The critical coupling of a finite-range well in two dimensions

(a) A particle in two dimensions has H = p² − λv, with ħ = 1, v = 2 − r³ for r < 1 and v = 0 beyond. Enclose the coupling λ₁ above which it has a negative level with angular momentum ℓ = 1.
(b) As in (a), with v = 2 − r⁴ in place of 2 − r³.

Bounds are rounded outwards (lower ones down, upper ones up), and β is rounded up. Gaps and percentages come from the rounded numbers as printed.

(a) Writing ψ = re^(iθ)f(r) makes f a radial function in 4 dimensions, with ∇²f = f″ + 3f′/r and weight r³. At zero energy f ∝ 1/r² outside, so f′(1) = −2f(1). Let G invert f ↦ −∇²f; here Grⁿ = ((n + 4)/2 − rⁿ⁺²)/((n + 2)(n + 4)). Then 1/λ₁ is the top eigenvalue of the positive Birman–Schwinger operator K = Gv. The trace of K is (Gv)(0) = 1/2 − 1/10 = 2/5, so λ₁ ≥ 5/2 = 2.5.

For f > 0 and g = Kf, −∇²g = vf, so Barta's inequality and the Rayleigh quotient of g give inf f/g ≤ λ₁ ≤ ∫vfg/∫vg². Integrals use ∫rⁿ = 1/(n + 4) with the weight.

With f = 1, vf = 2 − r³ and g = (1/140)h, where h = 56 − 35r² + 4r⁵.
  (56 − 35r² + 4r⁵)(f/g − 5/2) = 175r²/2 − 10r⁵ = r²(1 − r)(10 + 10r + 10r²) + 155r²/2 ≥ 0
  ∫vfh = 28 − 35/3 − 8 + 43/9 − 1/3 = 115/9
  ∫vh² = 1568 − 3920/3 − 448 + 1225/4 + 4816/9 − 1785/11 − 112/3 + 156/7 − 16/17 = 22451425/47124
So λ₁ ≥ 5/2 = 2.5 and λ₁ ≤ 140·(115/9)/(22451425/47124) < 3.755.

By the trace, K's other eigenvalues are at most 2/5 − 898057/3371984 ≤ 0.14 = β. This f has ∫vf² = 1/2 − 1/7 = 5/14, and Temple's inequality for K gives λ₁ ≥ (∫vfg − β∫vf²)/(∫vg² − β∫vfg) = (23/252 − 0.14·(5/14))/(898057/36945216 − 0.14·(23/252)) > 3.579.

So 3.579 ≤ λ₁ ≤ 3.755, a gap of 4.7% of λ₁ itself. Numerically (uncertified) λ₁ ≈ 3.7219. On the same scale the lower bounds 2.500, 2.500 and 3.579 miss it by 33%, 33% and 3.8%, and the upper by 0.89%.

(b) The trace of K is (Gv)(0) = 1/2 − 1/12 = 5/12, so λ₁ ≥ 12/5 = 2.4.

With f = 1, vf = 2 − r⁴ and g = (1/48)h, where h = 20 − 12r² + r⁶.
  (20 − 12r² + r⁶)(f/g − 12/5) = 144r²/5 − 12r⁶/5 = r²(1 − r²)(12/5 + 12r²/5) + 132r²/5 ≥ 0
  ∫vfh = 10 − 4 − 5/2 + 7/5 − 1/14 = 169/35
  ∫vh² = 200 − 160 − 14 + 56 − 16 − 20/7 + 13/8 − 1/20 = 18121/280
So λ₁ ≥ 12/5 = 2.4 and λ₁ ≤ 48·(169/35)/(18121/280) = 64896/18121 < 3.582.

By the trace, K's other eigenvalues are at most 5/12 − 18121/64896 ≤ 0.14 = β. This f has ∫vf² = 1/2 − 1/8 = 3/8, and Temple's inequality for K gives λ₁ ≥ (∫vfg − β∫vf²)/(∫vg² − β∫vfg) = (169/1680 − 0.14·(3/8))/(18121/645120 − 0.14·(169/1680)) > 3.433.

So 3.433 ≤ λ₁ ≤ 3.582, a gap of 4.2% of λ₁ itself. Numerically (uncertified) λ₁ ≈ 3.5516. On the same scale the lower bounds 2.400, 2.400 and 3.433 miss it by 32%, 32% and 3.3%, and the upper by 0.86%.